Two electrons on a 4-sphere, between two solvable couplings

Two electrons on the surface of a 4-sphere in ℝ⁵ have H = −½(∇₁² + ∇₂²) + V, with V = 1/r along the chord r, for unit radius. For a radius of 1 bohr the energy is E hartree. E is the lowest level of symmetry ³Dᵉ, whose states are functions of r times x₁y₁ − x₂y₂.

Bounds are rounded outwards (lower ones down, upper ones up), and λ's fraction of the way between the solvable couplings is rounded down. Relative errors come from the printed numbers.

Write the state as f(r) times the free state with orbital momenta 0 and 2. On f, H = 5 + K + V, and means ⟨…⟩ have the weight r⁵(4 − r²)² on [0, 2]. Here Krᵏ = ¼k(k + 10) rᵏ − k(k + 4) rᵏ⁻². With V = λ/r and ε = E − 5, f = Σcₖrᵏ needs k(k + 4)cₖ = λcₖ₋₁ + [¼(k − 2)(k + 8) − ε]cₖ₋₂, with c₀ = 1.

At λ = 0, f = 1 has ε = 0.

To end at degree 1 the series needs ε = 11/4, and then c₁ = (1/5)λ and c₂ = −11/48 + (1/60)λ². The largest zero of c₂, λ² = 55/4, λ ≈ 3.708099, gives the nodeless ground state f ≈ 1 + 0.7416r.

ε(λ) is concave, being a minimum of linear functions, and λ = 1 lies at least 0.26967 of the way from 0 to 3.708099, so ε ≥ 0.26967 × 11/4 ≥ 0.741. The two exact states, used as trial states, give the tangents 1 × 0.761905 ≤ 0.7620 and 11/4 − 2.708099 × 0.723770 ≤ 0.7900, whose slopes are their means of 1/r.

At λ = 1 itself, take ε = 0.2, the best from a scan, and stop at degree 1, working with exact coefficients and rounding only for display:
f ≈ 1 + 0.2r
(K + V − 0.2)f ≈ 0.5100r.
Both are positive, so Barta gives ε ≥ 0.2.

⟨Krᵏ⟩ = 0 and ⟨r⟩ = 320/231 give ⟨r²⟩ = 2. So Barta's unrounded f has ⟨f²⟩ ≈ 1.6341, mean 0.2 + 0.557179 and variance 0.007889. The second level is 6 at λ = 0, and it rises with λ, so Temple subtracts 0.007889/(6 − 0.757179).

Against the estimate ε ≈ 0.75590707 from 14 powers:
method | ε | relative error
chord | ≥ 0.741 | 2.0%
series of degree 1 | ≥ 0.2 | 74%
Temple | ≥ 0.75567 | 0.031%
better tangent | ≤ 0.7620 | 0.81%
mean of Barta's f | ≤ 0.7572 | 0.17%
Hence 5.75567 ≤ E ≤ 5.7572.